Bazley against Temple for masses 2, 1 and 20 and charges −1/2, −1 and 6

In the 3D continuum (ħ = 1), three particles with masses 2, 1 and 20 and charges −1/2, −1 and 6 have
H = p₁²/4 + p₂²/2 + p₃²/40 + 1/(2r₁₂) − 3/r₁₃ − 6/r₂₃.
E is the bottom of the spectrum at zero total momentum.

Final and intermediate bounds are rounded outwards (lower ones down, upper ones up), with the masses around a fixed centre rounded up. Gaps come from the printed bounds.

1. Bazley's projection. Dropping p₃²/40 leaves the masses 2 and 1 around a fixed centre. Without 1/(2r₁₂) the ground state is exp(−6r₁₃ − 6r₂₃), at −9 − 18 = −27, and the next level is 27/4 higher. That alone gives E ≥ −27. The bare ground state has ⟨r₁₂⟩ = 35/(16·6) = 35/96, so by Cauchy–Schwarz 1/(2r₁₂) is at least (1/2)/(35/96) times its projector. That lifts this one state and leaves the next level where it is.
E ≥ −27 + min((1/2)/(35/96), 27/4) = −897/35 ≥ −25.629. It also shows that H's second level is at least −20.25.

2. Unscreened exponents. For ψ = exp(−5.45r₁₃ − 5.71r₂₃),
Hψ/ψ = −25.28534 − 0.0025/r₁₃ − 0.0045/r₂₃ + 1/(2r₁₂) − 1.555975·cos θ, with θ the angle at 3.
1/r₁₃ has mean and standard deviation 5.45, and 1/r₂₃ has 5.71; cos θ has mean 0 and variance 1/3. These are independent. Particle 2's cloud has the potential 1/r − (5.71 + 1/r)e^(−11.42r), and ⟨1/r₁₂²⟩ = ∫k dk/((1 + k²/118.81)(1 + k²/130.4164))².
⟨1/r₁₂⟩ = 5.45·5.71·(5.45² + 3·5.45·5.71 + 5.71²)/11.16³ ≈ 3.48523
⟨1/r₁₂²⟩ = 2·31.1195²·62.3066/2.9016² − 8·31.1195⁴·ln(5.71/5.45)/2.9016³ ≈ 20.7328, so Var(1/r₁₂) ≈ 8.5860
⟨1/(r₁₂r₁₃)⟩ = 5.45²·5.71·16.87/11.16² ≈ 22.9729, so their covariance is about 3.9784
⟨1/(r₁₂r₂₃)⟩ = 5.71²·5.45·16.61/11.16² ≈ 23.6979, so their covariance is about 3.7972
⟨cos θ/r₁₂⟩ = 31.1195²/11.16³ ≈ 0.69674
H's mean is −25.28534 − 0.0025·5.45 − 0.0045·5.71 + (1/2)·3.48523, between −23.583 and −23.582, so E ≤ −23.582. Its variance, about (0.0025·5.45)² + (0.0045·5.71)² + 1.555975²/3 + (1/4)·8.5860 − 0.0025·3.9784 − 0.0045·3.7972 − 1.555975·0.69674, is at most 1.844.
Temple's inequality, mean − variance/(second level − mean), gives E ≥ −23.583 − 1.844/(23.582 − 20.25) ≥ −24.137.

3. Screened exponents. For ψ = exp(−5.1r₁₃ − 5.6r₂₃),
Hψ/ψ = −23.61675 − 0.195/r₁₃ − 0.12/r₂₃ + 1/(2r₁₂) − 1.428·cos θ.
1/r₁₃ has mean and standard deviation 5.1, and 1/r₂₃ has 5.6.
⟨1/r₁₂⟩ = 5.1·5.6·(5.1² + 3·5.1·5.6 + 5.6²)/10.7³ ≈ 3.3349915
⟨1/r₁₂²⟩ = 2·28.56²·57.37/5.35² − 8·28.56⁴·ln(5.6/5.1)/5.35³ ≈ 18.990125, so Var(1/r₁₂) ≈ 7.8680
⟨1/(r₁₂r₁₃)⟩ = 5.1²·5.6·16.3/10.7² ≈ 20.737119, so their covariance is about 3.7287
⟨1/(r₁₂r₂₃)⟩ = 5.6²·5.1·15.8/10.7² ≈ 22.071699, so their covariance is about 3.3957
⟨cos θ/r₁₂⟩ = 28.56²/10.7³ ≈ 0.66583
H's mean is −23.61675 − 0.195·5.1 − 0.12·5.6 + (1/2)·3.3349915, between −23.616 and −23.615, so E ≤ −23.615. Its variance, about (0.195·5.1)² + (0.12·5.6)² + 1.428²/3 + (1/4)·7.8680 − 0.195·3.7287 − 0.12·3.3957 − 1.428·0.66583, is at most 2.002.
Temple's inequality gives E ≥ −23.616 − 2.002/(23.615 − 20.25) ≥ −24.211.

4. Retuned exponents, aimed at Temple's bound. For ψ = exp(−5.3r₁₃ − 5.66r₂₃),
Hψ/ψ = −24.54344 − 0.085/r₁₃ − 0.057/r₂₃ + 1/(2r₁₂) − 1.4999·cos θ.
1/r₁₃ has mean and standard deviation 5.3, and 1/r₂₃ has 5.66.
⟨1/r₁₂⟩ = 5.3·5.66·(5.3² + 3·5.3·5.66 + 5.66²)/10.96³ ≈ 3.42057
⟨1/r₁₂²⟩ = 2·29.998²·60.1256/3.9456² − 8·29.998⁴·ln(5.66/5.3)/3.9456³ ≈ 19.9728, so Var(1/r₁₂) ≈ 8.2725
⟨1/(r₁₂r₁₃)⟩ = 5.3²·5.66·16.62/10.96² ≈ 21.9977, so their covariance is about 3.8687
⟨1/(r₁₂r₂₃)⟩ = 5.66²·5.3·16.26/10.96² ≈ 22.9831, so their covariance is about 3.6227
⟨cos θ/r₁₂⟩ = 29.998²/10.96³ ≈ 0.68352
H's mean is −24.54344 − 0.085·5.3 − 0.057·5.66 + (1/2)·3.42057, between −23.607 and −23.606, so E ≤ −23.606. Its variance, about (0.085·5.3)² + (0.057·5.66)² + 1.4999²/3 + (1/4)·8.2725 − 0.085·3.8687 − 0.057·3.6227 − 1.4999·0.68352, is at most 1.565.
Temple's inequality gives E ≥ −23.607 − 1.565/(23.606 − 20.25) ≥ −24.074.

Result: −24.074 ≤ E ≤ −23.615. Relative to the trial state's total binding, 23.615, the gaps are 14.3% (no repulsion), 8.5% (Bazley), 2.2% (Temple, unscreened exponents), 2.5% (Temple, screened exponents) and 1.9% (Temple, retuned exponents). A large basis gives −23.632 (uncertified), 0.442 above the lower bound and 0.017 below the upper. By Eckart's inequality, the ground state's weight in exp(−5.1r₁₃ − 5.6r₂₃) is at least (23.615 − 20.25)/(24.074 − 20.25) ≥ 0.87.

Second case. Three particles with masses 2, 1 and 20 and charges −3/4, −1 and 6 have
H = p₁²/4 + p₂²/2 + p₃²/40 + 3/(4r₁₂) − 9/(2r₁₃) − 6/r₂₃.

1. Bazley's projection. Since p₃² = (p₁ + p₂)² = p₁²/3 − p₂²/2 + (3/2)((2/3)p₁ + p₂)², the kinetic energy is at least that of masses 1.94 and 1.03 around a fixed centre. Without 3/(4r₁₂) the ground state is exp(−8.73r₁₃ − 6.18r₂₃), at −19.6425 − 18.54 = −38.1825, and the next level is 13.905 higher. That alone gives E ≥ −38.183. The bare ground state has ⟨r₁₂⟩ = 3/17.46 + 3/12.36 − (3·8.73² + 7·8.73·6.18 + 3·6.18²)/(2·14.91³) ≤ 0.3058, so by Cauchy–Schwarz 3/(4r₁₂) is at least (3/4)/0.3058 times its projector.
E ≥ −38.1825 + min((3/4)/0.3058, 13.905) ≥ −35.730. It also shows that H's second level is at least −24.278.

2. Unscreened exponents. For ψ = exp(−8.18r₁₃ − 5.71r₂₃),
Hψ/ψ = −35.5180625 − 0.001/r₁₃ − 0.0045/r₂₃ + 3/(4r₁₂) − 2.33539·cos θ, with θ the angle at 3.
1/r₁₃ has mean and standard deviation 8.18, and 1/r₂₃ has 5.71; cos θ has mean 0 and variance 1/3. These are independent. Particle 2's cloud has the potential 1/r − (5.71 + 1/r)e^(−11.42r), and ⟨1/r₁₂²⟩ = ∫k dk/((1 + k²/267.6496)(1 + k²/130.4164))².
⟨1/r₁₂⟩ = 8.18·5.71·(8.18² + 3·8.18·5.71 + 5.71²)/13.89³ ≈ 4.176782
⟨1/r₁₂²⟩ = 2·46.7078²·99.5165/34.3083² − 8·46.7078⁴·ln(8.18/5.71)/34.3083³ ≈ 29.96229, so Var(1/r₁₂) ≈ 12.517
⟨1/(r₁₂r₁₃)⟩ = 8.18²·5.71·19.6/13.89² ≈ 38.81453, so their covariance is about 4.6485
⟨1/(r₁₂r₂₃)⟩ = 5.71²·8.18·22.07/13.89² ≈ 30.50868, so their covariance is about 6.6593
⟨cos θ/r₁₂⟩ = 46.7078²/13.89³ ≈ 0.81409
H's mean is −35.5180625 − 0.001·8.18 − 0.0045·5.71 + (3/4)·4.176782, between −32.420 and −32.419, so E ≤ −32.419. Its variance, about (0.001·8.18)² + (0.0045·5.71)² + 2.33539²/3 + (9/16)·12.517 − 0.0015·4.6485 − 0.00675·6.6593 − 3.503085·0.81409, is at most 5.956.
Temple's inequality, mean − variance/(second level − mean), gives E ≥ −32.420 − 5.956/(32.419 − 24.278) ≥ −33.152.

3. Screened exponents. For ψ = exp(−8r₁₃ − 5.4r₂₃),
Hψ/ψ = −32.909 − 0.1/r₁₃ − 0.33/r₂₃ + 3/(4r₁₂) − 2.16·cos θ.
1/r₁₃ has mean and standard deviation 8, and 1/r₂₃ has 5.4.
⟨1/r₁₂⟩ = 8·5.4·(8² + 3·8·5.4 + 5.4²)/13.4³ ≈ 3.99951
⟨1/r₁₂²⟩ = 2·43.2²·93.16/34.84² − 8·43.2⁴·ln(8/5.4)/34.84³ ≈ 27.5059, so Var(1/r₁₂) ≈ 11.510
⟨1/(r₁₂r₁₃)⟩ = 8²·5.4·18.8/13.4² ≈ 36.1845, so their covariance is about 4.1884
⟨1/(r₁₂r₂₃)⟩ = 5.4²·8·21.4/13.4² ≈ 27.8024, so their covariance is about 6.2050
⟨cos θ/r₁₂⟩ = 43.2²/13.4³ ≈ 0.77563
H's mean is −32.909 − 0.1·8 − 0.33·5.4 + (3/4)·3.99951, between −32.492 and −32.491, so E ≤ −32.491. Its variance, about (0.1·8)² + (0.33·5.4)² + 2.16²/3 + (9/16)·11.510 − 0.15·4.1884 − 0.495·6.2050 − 3.24·0.77563, is at most 5.633.
Temple's inequality gives E ≥ −32.492 − 5.633/(32.491 − 24.278) ≥ −33.178.

4. Retuned exponents, aimed at Temple's bound. For ψ = exp(−8.1r₁₃ − 5.6r₂₃),
Hψ/ψ = −34.50675 − 0.045/r₁₃ − 0.12/r₂₃ + 3/(4r₁₂) − 2.268·cos θ.
1/r₁₃ has mean and standard deviation 8.1, and 1/r₂₃ has 5.6.
⟨1/r₁₂⟩ = 8.1·5.6·(8.1² + 3·8.1·5.6 + 5.6²)/13.7³ ≈ 4.11112
⟨1/r₁₂²⟩ = 2·45.36²·96.97/34.25² − 8·45.36⁴·ln(8.1/5.6)/34.25³ ≈ 29.0374, so Var(1/r₁₂) ≈ 12.136
⟨1/(r₁₂r₁₃)⟩ = 8.1²·5.6·19.3/13.7² ≈ 37.7811, so their covariance is about 4.4810
⟨1/(r₁₂r₂₃)⟩ = 5.6²·8.1·21.8/13.7² ≈ 29.5037, so their covariance is about 6.4814
⟨cos θ/r₁₂⟩ = 45.36²/13.7³ ≈ 0.80017
H's mean is −34.50675 − 0.045·8.1 − 0.12·5.6 + (3/4)·4.11112, between −32.460 and −32.459, so E ≤ −32.459. Its variance, about (0.045·8.1)² + (0.12·5.6)² + 2.268²/3 + (9/16)·12.136 − 0.0675·4.4810 − 0.18·6.4814 − 3.402·0.80017, is at most 4.935.
Temple's inequality gives E ≥ −32.460 − 4.935/(32.459 − 24.278) ≥ −33.064.

Result: −33.064 ≤ E ≤ −32.491. Relative to the trial state's total binding, 32.491, the gaps are 17.5% (no repulsion), 10.0% (Bazley), 2.0% (Temple, unscreened exponents), 2.1% (Temple, screened exponents) and 1.8% (Temple, retuned exponents). A large basis gives −32.521 (uncertified). By Eckart's inequality, the ground state's weight in exp(−8r₁₃ − 5.4r₂₃) is at least (32.491 − 24.278)/(33.064 − 24.278) ≥ 0.934.